A Delsarte–Yudin test of the axes through an eigenspace embedding of the point graph of a generalized hexagon of order (4, 1) as a ground state of exp(−r²) on ℝP¹⁹

N = 105 undirected axes in ℝ²⁰ act as classical particles. Two at an angle θ have the distance r = sin θ. The energy E sums exp(−r²) over all 5460 pairs, and E₀ is its minimum. The candidate is the axes through the vertices of the point graph of a generalized hexagon of order (4, 1), which is distance-regular with intersection array {8, 4, 4; 1, 1, 2}, projected on the eigenspace 1 of its adjacency matrix and normalized.

Bounds are rounded outwards (lower ones down, upper ones up). Unlike other decimals, differences from a bound (also as percentages) use its printed value.

A vertex has 8, 32, 64 others at graph distances 1, 2, 3. The eigenvalue equation for the inner products t_i at distance i reads 8t₁ = 1, 1 + 3t₁ + 4t₂ = t₁, t₁ + 3t₂ + 4t₃ = t₂, so they are 1/8, −5/16, 1/8. Their squares sum to 21/4 over all vertices, which confirms the dimension 105/(21/4) = 20. For axes these inner products are squared.

With t = cos²θ, a pair has f(t) = exp(t − 1). The zonal polynomials of ℝP¹⁹ are P₁ = (20t − 1)/19, P₂ = (176t² − 44t + 1)/133, P₃ = (5824t³ − 3120t² + 360t − 5)/3059, … Decimals are calculated from unrounded values, and then rounded.
t | partners n | f | P₁ | P₂ | P₃
1/64 | 72 | 0.3736727 | −11/304 | 13/4864 | −67/1789952
25/256 | 32 | 0.40561788 | 61/1216 | −947/77824 | 0.0019044
So E/N = ½ Σ n f = 19.942103. The candidate's structure factors S_k = 1 + Σ n P_k are S₁ = 0, S₂ = 1953/2432, S₃ = 1.0582, so it's a 1-design. Any configuration's S_k are sums of squares, and for h = Σ c_k P_k,
2E/N = 105c₀ − h(1) + Σ n (f − h) + Σ_(k≥1) c_k S_k.
A bound needs h ≤ f and c₁, c₂, … ≥ 0.

Interpolating f at its own 1/64, 1/64, 25/256, 25/256 gives Newton coefficients 0.3736727, 0.3736727, 0.19205167, 0.064897212, and h = 0.38761824 + 0.39756224 P₁ + 0.16508049 P₂ + 0.034086636 P₃. It proves E₀/N ≥ 19.8577, and misses the candidate by (c₂S₂ + c₃S₃)/2 ≈ 0.084.

With S₁ = 0 the 104 partners have the mean t = 17/416, so Jensen's inequality suggests a tangent nearby. At t = 1/24, f = 0.38353157 and f′ = 0.38353157, so the tangent is h = 0.38672767 + 0.36435499 P₁. The slack f − h = (t − 1/24)² f⁽²⁾(ξ)/2 is nonnegative, like every derivative of f. Hence E₀/N ≥ (105c₀ − h(1))/2 ≈ (105 × 0.38672767 − 0.75108266)/2, and
19.9276 ≤ E₀/N ≤ 19.9422.

These bounds differ by 0.0146, which is 6.8% of the 0.214 saved over random positions. Of the slack, 32.1% comes from t = 1/64 and 67.9% from t = 25/256. The candidate is not a ground state: numerical descent reaches a verified E/N ≤ 19.9318, which is below the candidate's E/N by 0.0103, or 71% of the gap. So 19.9276 ≤ E₀/N ≤ 19.9318.